Free energy of the Blume–Capel model on the CdSO₄ net with two types of bond

The infinite CdSO₄ net has sites A and B in each cell (x,y,z). With a bare letter meaning cell 0, the bonds of type 1 are the translates of A–A(0,1,0), A–B and B–B(1,0,0); those of type 2 are the translates of A–B(0,0,−1). Each site has a spin σ = +1, 0 or −1. The Boltzmann weight has a factor (4/3)^(σᵢσⱼ) for each bond of type 1, (3/2)^(σᵢσⱼ) for each bond of type 2 and 2^(σᵢ²) for each site. Z sums these weights on a box of N sites with free boundaries. Bound p = lim (ln Z)/N, which is −βf per site.

Bounds are rounded outwards (lower ones down, upper ones up). Gaps and percentages come from the printed numbers.

Give the states +, 0, − independent probabilities (3/10, 1/5, 1/2) on every site. By Gibbs–Bogoliubov, p is at least any state's entropy plus its mean log weight, here 1.0297 + (3/50) ln(4/3) + (1/50) ln(3/2) + (4/5) ln 2, so p ≥ 1.6095.

Order the sites by z, then y, then x, then letter, and write the weight as a product of one factor W per site, which depends on that site and on a few earlier ones, its shield. Summing over the last site turns its W into a number R(shield), and so on backwards, so each site multiplies Z by between min R and max R. Moving a positive factor from some sites in one W to their translates in another leaves p unchanged, and can make R more even. Each site is numbered 0, and its shield 1, 2, … is the first k of its list.
A: A(0,−1,0), B(0,0,−1), B(0,1,−1), B(−1,0,0), B(0,2,−1), B(0,−1,0), B(1,0,−1), B(0,3,−1), A(1,−1,0)
B: A, B(−1,0,0), B(0,−1,0), B(1,0,−1), A(1,−1,0), B(1,−1,0), B(0,−2,0), B(1,1,−1), B(2,0,−1)
Shield states are listed up to reversing all spins.

With nothing moved, only the sites that interact with site 0 matter.
A: W = (4/3)^(σ₀σ₁) · (3/2)^(σ₀σ₂) · 2^(σ₀²), so R(++) = 4 + 2 = 6, R(+0) = 8/3 + 1 + 3/2 = 31/6, R(+−) = 16/9 + 1 + 9/4 = 181/36, R(0+) = 3 + 1 + 4/3 = 16/3, R(00) = 2×2 + 1 = 5.
B: W = (4/3)^(σ₀σ₁ + σ₀σ₂) · 2^(σ₀²), so R(++) = 32/9 + 1 + 9/8 = 409/72, R(+0) = R(0+) = 8/3 + 1 + 3/2 = 31/6, R(+−) = R(00) = 2×2 + 1 = 5.
Hence 5 × 5 ≤ e^(2p) ≤ 6 × 409/72, and 1.609 ≤ p ≤ 1.765.

At k = 3, move factors from 2 of A to 0 of B; 1,2 of A to 0,3 of A and 2,3 of A to 3,0 of B.
A: W = (4/3)^(σ₀σ₁) · (3/2)^(σ₀σ₂) · 2^(σ₀²) · (14/15)^(σ₂²) · (12/11)^(σ₀σ₃ − σ₁σ₂) · (35/36)^(σ₂σ₃), so R(+++) = 5.224, R(++0) = 5.133, R(++−) = 5.067, R(+0+) = 2.909 + 1 + 1.375 = 5.284, R(+00) = 5.167, R(+0−) = 5.081, R(+−+) = 5.238, R(+−0) = 5.119, R(+−−) = 5.033, R(0++) = 4.986, R(0+0) = 2.8000 + 0.9333 + 1.2444 ≈ 4.978, R(0+−) = 4.996, R(00+) = 5.015, R(000) = 5.000.
B: W = (4/3)^(σ₀σ₁ + σ₀σ₂) · 2^(σ₀²) · (15/14)^(σ₀²) · (36/35)^(σ₀σ₃), so R(+++) = 3.918 + 1 + 1.172 = 6.090, R(++0) = 6.015, R(++−) = 5.943, R(+0+) = R(0++) = 5.501, R(+00) = R(0+0) = 5.464, R(+0−) = R(0+−) = 5.431, R(+−+) = R(+−−) = R(00+) = 5.287, R(+−0) = R(000) = 2×2.143 + 1 = 5.286.
Hence, rounding outwards, 4.977 × 5.285 ≤ e^(2p) ≤ 5.285 × 6.091, and 1.634 ≤ p ≤ 1.736.

At k = 4, move factors from 2 of A to 0 of B; 1 of B to 0 of A; 2 of B to 0 of B; 1,2 of A to 0,3 of A; 2,3 of A to 3,0 of B and 1,2 of B to 0,4 of A.
A: W = (4/3)^(σ₀σ₁) · (3/2)^(σ₀σ₂) · 2^(σ₀²) · (21/22)^(σ₂²) · (31/30)^(σ₀²) · (21/19)^(σ₀σ₃ − σ₁σ₂) · (28/29)^(σ₂σ₃) · (18/17)^(σ₀σ₄). The 41 sums run from R(0++−) = 2.982 + 0.922 + 1.216 = 5.120 to R(+−+−) = 2.095 + 1.093 + 2.434 = 5.622.
B: W = (4/3)^(σ₀σ₁ + σ₀σ₂) · 2^(σ₀²) · (22/21)^(σ₀²) · (30/31)^(−σ₀² + σ₁² + σ₂²) · (29/28)^(σ₀σ₃) · (17/18)^(σ₁σ₂). The 41 sums run from R(+−0+) = 2×2.1469 + 0.9916 ≈ 5.285 to R(++++) = 3.5260 + 0.8845 + 1.0400 ≈ 5.451.
Hence, rounding outwards, 5.120 × 5.285 ≤ e^(2p) ≤ 5.622 × 5.451, and 1.649 ≤ p ≤ 1.712.

Next, arbitrary moved factors are optimized for each side separately, the lower one by a local search. The upper bound is then the Markov entropy decomposition, which replaces the entropy per site by that of a site given its shield. Gaps are relative to Δ = p − 1.5607, the gain over uniformly random states, which is 0.117 at the midpoint of the best bounds.
k | shield states | p ≥ | p ≤ | gap/Δ | time
2 | 10 | 1.629 | 1.739 | 94% | 0.1 s
3 | 28 | 1.644 | 1.716 | 62% | 0.2 s
4 | 82 | 1.662 | 1.698 | 31% | 0.2 s
5 | 244 | 1.669 | 1.689 | 17% | 0.4 s
6 | 730 | 1.670 | 1.686 | 14% | 0.9 s
7 | 2,188 | 1.671 | 1.685 | 12% | 4 s
8 | 6,562 | 1.672 | 1.684 | 10% | 15 s
9 | 19,684 | 1.6730 | 1.6822 | 7.9% | 14 s

Adding B(−1,0,0) for A and B(1,0,−1) for B at k = 4 divides the gap by 2.0, while adding B(1,0,−1) for A and B(0,−2,0) for B at k = 7 removes 13% of it. The Bethe approximation, 1.6764, is not excluded by the bounds. At k = 5, the upper bound is 1.765 with nothing moved, 1.739 with one-site factors and 1.689 with pairs, as with all factors.

The local distribution that attains the k = 9 upper bound has, uncertified, ⟨σᵢσⱼ⟩ = 0.239 on type 1, ⟨σᵢσⱼ⟩ = 0.299 on type 2 and ⟨σᵢ²⟩ = 0.830, against 0.040, 0.040 and 0.800 in the product state. With the weight 2^(σᵢ²) changed to w^(σᵢ²), the bounds on p are these.
w | product state ≥ | k = 5 ≥ | k = 5 ≤
5/4 | 1.252 | 1.302 | 1.315
3/2 | 1.386 | 1.440 | 1.455
5/3 | 1.466 | 1.522 | 1.539
2 | 1.609 | 1.669 | 1.689
5/2 | 1.794 | 1.856 | 1.878
3 | 1.951 | 2.013 | 2.037
5 | 2.413 | 2.473 | 2.501